Density-matrix conditions for a seven-site piece of the triangular lattice in the attractive Hubbard model

The sites, with one orbital each, lie on a triangular grid:

 1   2   3
   4       5
     6   7

The eight nearest-neighbour bonds are 1–2–3, 6–7, 1–4, 2–4, 3–5, 4–6 and 5–7. The Hamiltonian is H = −t Σ hᵢⱼ + U Σ nᵢ↑nᵢ↓, where hᵢⱼ = Σσ (c†ᵢσ cⱼσ + h.c.) hops along a bond. Here t = 1 and U = −6, so energies are in units of t.

We bound E₀, the lowest energy of this finite lattice model with eight electrons and any spin, by minimizing ⟨H⟩ under conditions that every two-electron density matrix obeys. The dual solutions are verified in interval arithmetic.

Bounds are rounded outwards (lower ones down, upper ones up, after a tiny safety margin that can shift even round values). Gaps, gains and their percentages come from the printed numbers.

The one-electron levels are −2.414, −1.414, −1, 0.414, 1, 1.414 and 2, so eight free electrons close a shell below a gap of 0.586. The best determinant found gives E₀ ≤ −26.184 and a Lanczos vector of spin 0 over 1225 determinants gives E₀ ≤ −27.142, a correlation energy of 0.958.

Averaged over spin rotations and the symmetry (2↔4, 3↔6, 5↔7), the one- and two-electron density matrices have 353 distinct entries, which fix ⟨H⟩ and are tied by ⟨Σnᵢ⟩ = 8 and ⟨c†c(Σnᵢ − 8)⟩ = 0. Condition D asks for ⟨A†A⟩ ≥ 0 for every combination A of products cc, which gives blocks of 28 singlet and 21 triplet pairs. Alone, it lets all 28 electron pairs take the ground state of two electrons with the one-body terms divided by 7. That energy is at least −6.0354 for a singlet and −0.5470 for a triplet, so E₀ ≥ 28×(−6.0354) = −168.9912. This puts 3.21 electrons in one orbital.

Q does the same for c†c†, and G for c†c less a constant, with 49 charge and 49 spin operators. T1 and T2 ask for ⟨A†A + AA†⟩ ≥ 0 with A made of ccc or of c†cc, in which three-electron terms cancel; T2 has 343 spin-½ and 147 spin-3/2 operators. Symmetry splits the blocks further.

conditions | largest block | seconds | E₀ ≥ | gap/correlation energy
DQ | 16 | 0.1 | −96.846 | 7276%
DG | 25 | 0.3 | −27.682 | 56%
DQG | 25 | 0.3 | −27.450 | 32%
DQG + T1 | 56 | 0.7 | −27.364 | 23%
DQG + T2 terms within a bond | 28 | 0.3 | −27.447 | 32%
DQG + T2 terms on any two sites | 67 | 0.5 | −27.269 | 13%
DQG + T1 + T2 | 172 | 6.7 | −27.191 | 5.1%

The optima found violate the missing conditions by these lowest eigenvalues, for A with a unit vector of coefficients over distinct products of spin orbitals.

optimum | Q (singlet, triplet) | G (charge, spin) | T1 (spin ½, 3/2) | T2 (spin ½, 3/2)
D | −1.9, −1.9 | −8.7, −9.6 | −2.6, −2.6 | −9.6, −9.6
DQ | imposed | −2.0, −2.0 | −0.49, −0.49 | −2.0, −2.0
DG | −0.17, −0.056 | imposed | −0.16, −0.073 | −0.22, −0.13
DQG | imposed | imposed | −0.069, −0.036 | −0.094, −0.059
DQG + T1 | imposed | imposed | imposed | −0.036, −0.026

A most violated T2 operator at the DQG optimum has 5%, 51% and 44% of its weight on one, two and three sites. Of the 0.259 that T1 and T2 gain together, T1 alone brings 33% and T2 within bonds 1%. Taking one block out of DQG lowers its unrounded bound by 69.096 for G's spin block, 0.092 for Q's singlets, 0.068 for G's charge block, 0.008 for D's singlets and 0.008 for Q's triplets, and by under 0.001 for D's triplets. Some of the uncertified optimal moments compare with the symmetry-averaged trial state's as follows.

moment | DQ | DQG | all five | trial state
⟨n₁⟩ | 1.114 | 1.230 | 1.204 | 1.195
⟨n₂⟩ | 1.143 | 0.863 | 0.836 | 0.791
⟨n₃⟩ | 1.163 | 1.382 | 1.430 | 1.492
⟨n₅⟩ | 1.136 | 1.139 | 1.132 | 1.120
⟨n₁↑n₁↓⟩ | 2.316 | 0.564 | 0.546 | 0.538
⟨n₂↑n₂↓⟩ | 2.265 | 0.363 | 0.343 | 0.319
⟨n₃↑n₃↓⟩ | 2.242 | 0.638 | 0.662 | 0.695
⟨n₅↑n₅↓⟩ | 2.283 | 0.515 | 0.510 | 0.504
⟨h₁₂⟩ | 0.184 | 0.708 | 0.730 | 0.760
⟨h₂₃⟩ | 0.175 | 0.803 | 0.768 | 0.756
⟨h₂₄⟩ | 0.187 | 0.658 | 0.626 | 0.616
⟨h₃₅⟩ | 0.185 | 0.664 | 0.618 | 0.575
⟨h₅₇⟩ | 0.188 | 0.870 | 0.878 | 0.910
⟨S₁·S₂⟩ | −0.010 | −0.033 | −0.038 | −0.041
⟨S₂·S₃⟩ | −0.009 | −0.035 | −0.038 | −0.039
⟨S₂·S₄⟩ | −0.010 | −0.026 | −0.030 | −0.031
⟨S₃·S₅⟩ | −0.010 | −0.029 | −0.030 | −0.029
natural occupation 3 | 1.255 | 1.713 | 1.697 | 1.689
natural occupation 4 | 1.086 | 1.381 | 1.353 | 1.396
natural occupation 5 | 1.021 | 0.604 | 0.599 | 0.570
natural occupation 6 | 1.010 | 0.481 | 0.484 | 0.456

As the electron number N varies, the first three rungs give these lower bounds.

N | best determinant | trial spin | E₀ ≤ | DQ | DG | DQG | last gap/correlation energy
4 | −13.796 | 0 | −14.797 | −37.105 | −14.889 | −14.889 | 9.2%
5 | −15.530 | 1/2 | −16.567 | −60.990 | −18.373 | −18.363 | 173%
6 | −20.396 | 0 | −21.394 | −90.822 | −21.738 | −21.720 | 33%
7 | −21.515 | 1/2 | −22.778 | −126.001 | −24.852 | −24.704 | 152%
8 | −26.184 | 0 | −27.142 | −96.846 | −27.682 | −27.450 | 32%
9 | −27.254 | 1/2 | −28.069 | −72.938 | −30.351 | −30.011 | 238%
10 | −31.569 | 0 | −32.375 | −55.009 | −32.873 | −32.479 | 13%